Moment hierarchy for the transverse-field Ising ferromagnet on the dice lattice, h = 2

Spins 1/2 with Pauli matrices X, Y, Z sit on the infinite dice lattice (the dual of the tiling 3.6.3.6). Its 2D cell has three sites (A, B1, B2), and B1(1,0) is B1 shifted by (1,0) cells. Each cell's six bonds are equivalent, with J = −1: A–B1, A–B1(1,0), A–B1(0,1), A–B2, A–B2(−1,0), A–B2(0,−1).
H = Σ J ZᵢZⱼ − h Σ Xᵢ counts each bond once, with h = 2. Bound the ground-state energy per site, e.

Bounds and proved ranges are rounded outwards (lower ends down, upper ends up). Gaps and percentages come from the printed numbers.

Let z be the mean of ⟨ZZ⟩ over the bonds and x(A), x(B) those of ⟨X⟩ over each letter's sites. Then e = −2z − (2/3)x(A) − (4/3)x(B). Squares give a first bound. Products are symmetrized, so that anticommuting strings cancel, and a string outside H is bounded by ±1.
Call A site 0 and B1, B2, B1(1,0), B1(0,1), B2(−1,0), B2(0,−1) sites 1 to 6, with T₁ = Z₀Z₁+Z₀Z₂+Z₀Z₃+Z₀Z₄+Z₀Z₅+Z₀Z₆ and T₂ = X₀. For V = −1.4 + 0.2 T₁ + T₂,
  0 ≤ V² = 1.96 − 0.56 T₁ − 2.8 T₂ + 0.04 T₁² + 0.4 T₁T₂ + T₂².
On average T₁ = 6z, T₂ = x(A), T₁² ≤ 36, T₁T₂ = 0 and T₂² = 1, so −3.36 z − 2.8 x(A) ≥ −4.4.
Call B1 site 0 and A, A(−1,0), A(0,−1) sites 1 to 3, with T₁ = Z₀Z₁+Z₀Z₂+Z₀Z₃ and T₂ = X₀. For V = −1.4 + 0.3 T₁ + T₂,
  0 ≤ V² = 1.96 − 0.84 T₁ − 2.8 T₂ + 0.09 T₁² + 0.6 T₁T₂ + T₂².
On average T₁ = 3z, T₂ = x(B), T₁² ≤ 9, T₁T₂ = 0 and T₂² = 1, so −2.52 z − 2.8 x(B) ≥ −3.77.
Multiplying by 5/21 and 10/21 and adding gives e ≥ −2.8429.

Any state bounds e from above. These repeat a unit along the given cell vectors, perhaps with commuting or disjoint gates on top, so that interval arithmetic can evaluate them on the infinite lattice.
optimized unit | repeated by | e ≤
three unentangled spins | (1,0) (0,1) | −2.5337
three spins with 6 commuting gates exp(−iθSᶻSᶻ), one a bond, in local axes | (1,0) (0,1) | −2.5411
one 15-site cluster | (2,−3) (1,1) | −2.5390
one 12-site cluster joined by three 4-site gates | (2,0) (0,2) | −2.5417

The matrix ⟨P†Q⟩ over any list of operators is positive semidefinite in every state. A ground state averaged over symmetries keeps its energy, so entries can be equated under translations and 12 point operations, and many vanish or coincide by spin symmetries and time reversal. Optimizing over the remaining entries, or moments, is a semidefinite program, whose dual certificate is verified in interval arithmetic. Lists are centred on A and B1, with 1 included, and reach is the sum of an operator's sites' distances from the centre, in bonds. For example, with A, B1, B2, B1(1,0) as sites 0 to 3, the matrix's real part includes
P \ Q | Z₀ | Z₁ | Z₂ | Z₃ | iY₀
Z₀ | 1 | z | z | z | x(A)
Z₁ | z | 1 | ⟨Z₁Z₂⟩ | ⟨Z₁Z₃⟩ | 0
Z₂ | z | ⟨Z₁Z₂⟩ | 1 | ⟨Z₂Z₃⟩ | 0
Z₃ | z | ⟨Z₁Z₃⟩ | ⟨Z₂Z₃⟩ | 1 | 0
iY₀ | x(A) | 0 | 0 | 0 | 1

rung | operators added (how many at each centre) | moments | e ≥ | relative gap to −2.5417 | uncertified z, x(A), x(B) | seconds
1 | X, Y, Z to reach 1 (21+12); H's own bond strings to reach 1 (6+3) | 21 | −2.6298 | 3.5% | 0.71, 0.51, 0.65 | <0.1
2 | X, Y, Z to reach 3 (93+75); H's own bond strings to reach 7 (72+72) | 212 | −2.5757 | 1.3% | 0.73, 0.45, 0.61 | 0.3
3 | other Pauli strings on bonds to reach 1 (48+24) | 402 | −2.5520 | 0.41% | 0.73, 0.43, 0.61 | 0.5
4 | products of spins two steps apart to reach 2 (189+135) | 1302 | −2.5470 | 0.21% | 0.73, 0.42, 0.61 | 3
5 | X, Y, Z to reach 5 (219+192); other Pauli strings on bonds to reach 3 (144+144); three-spin products to reach 2 (405+81) | 5922 | −2.5436 | 0.075% | 0.73, 0.41, 0.60 | 83
Three-spin products live on connected triples.

Starting from rung 4's −2.5470, each group of operators is either dropped or extended by one shell, and the extensions' gains were used to choose rung 5:
operators | e ≥ if dropped | next reach (how many) | moments | e ≥ if extended
X, Y, Z | −2.5500 | 4 (129+147) | 1656 | −2.5460
H's own bond strings | −2.5480 | 9 (114+111) | 1600 | −2.5469
other Pauli strings on bonds | −2.5495 | 3 (144+144) | 2040 | −2.5457
products of spins two steps apart | −2.5520 | not run | – | –
three-spin products | absent | 2 (405+81) | 2671 | −2.5452
Dropping products of spins two steps apart costs most, 0.005 or 94% of that rung's gap. Of the extensions that were run, that of three-spin products gains most, 0.0018 or 34% of that rung's gap.

Rung 5 raises the −2.8429 worked out above to −2.5436, with a separate certificate that isn't printed. So −2.5436 ≤ e ≤ −2.5417. Quantum Monte Carlo on 972 sites at temperature 1/10 gives an uncertified −2.5421 ± 0.0005. Minimizing and maximizing a mean under rung 4 and e ≤ −2.5417 bounds it too.
symmetry-averaged mean | rung 5, uncertified | best trial state | proved range
z | 0.734 | 0.738 | 0.672 to 0.780
x(A) | 0.410 | 0.404 | 0.344 to 0.496
x(B) | 0.602 | 0.598 | 0.546 to 0.664
ZZ on A–A(1,0) (2 steps) | 0.825 | not run | 0.744 to 0.880
ZZ on A–B1(1,1) (3 steps) | 0.723 | not run | 0.652 to 0.776
ZZ on A–B1(−1,0) (3 steps) | 0.723 | not run | 0.653 to 0.776
ZZ on A–A(1,1) (4 steps) | 0.824 | not run | not run
ZZ on A–A(2,0) (4 steps) | 0.823 | not run | not run

At other values of h, rung 4 and a state with commuting gates, its repeating unit and angles chosen afresh for each row, give these bounds, beside the rung's uncertified means:
h | e ≥ | e ≤ | relative gap | z | x(A) | x(B) | ZZ on A–A(1,0)
0.5 | −2.0347 | −2.0346 | 0.0049% | 0.98 | 0.08 | 0.17 | 0.99
1 | −2.1380 | −2.1377 | 0.014% | 0.93 | 0.18 | 0.32 | 0.97
1.5 | −2.3088 | −2.3071 | 0.074% | 0.85 | 0.29 | 0.47 | 0.92
2.5 | −2.8534 | −2.8391 | 0.50% | 0.57 | 0.57 | 0.74 | 0.66
3 | −3.2289 | −3.2027 | 0.82% | 0.39 | 0.75 | 0.85 | 0.41
4 | −4.1371 | −4.1224 | 0.36% | 0.16 | 0.93 | 0.97 | 0.09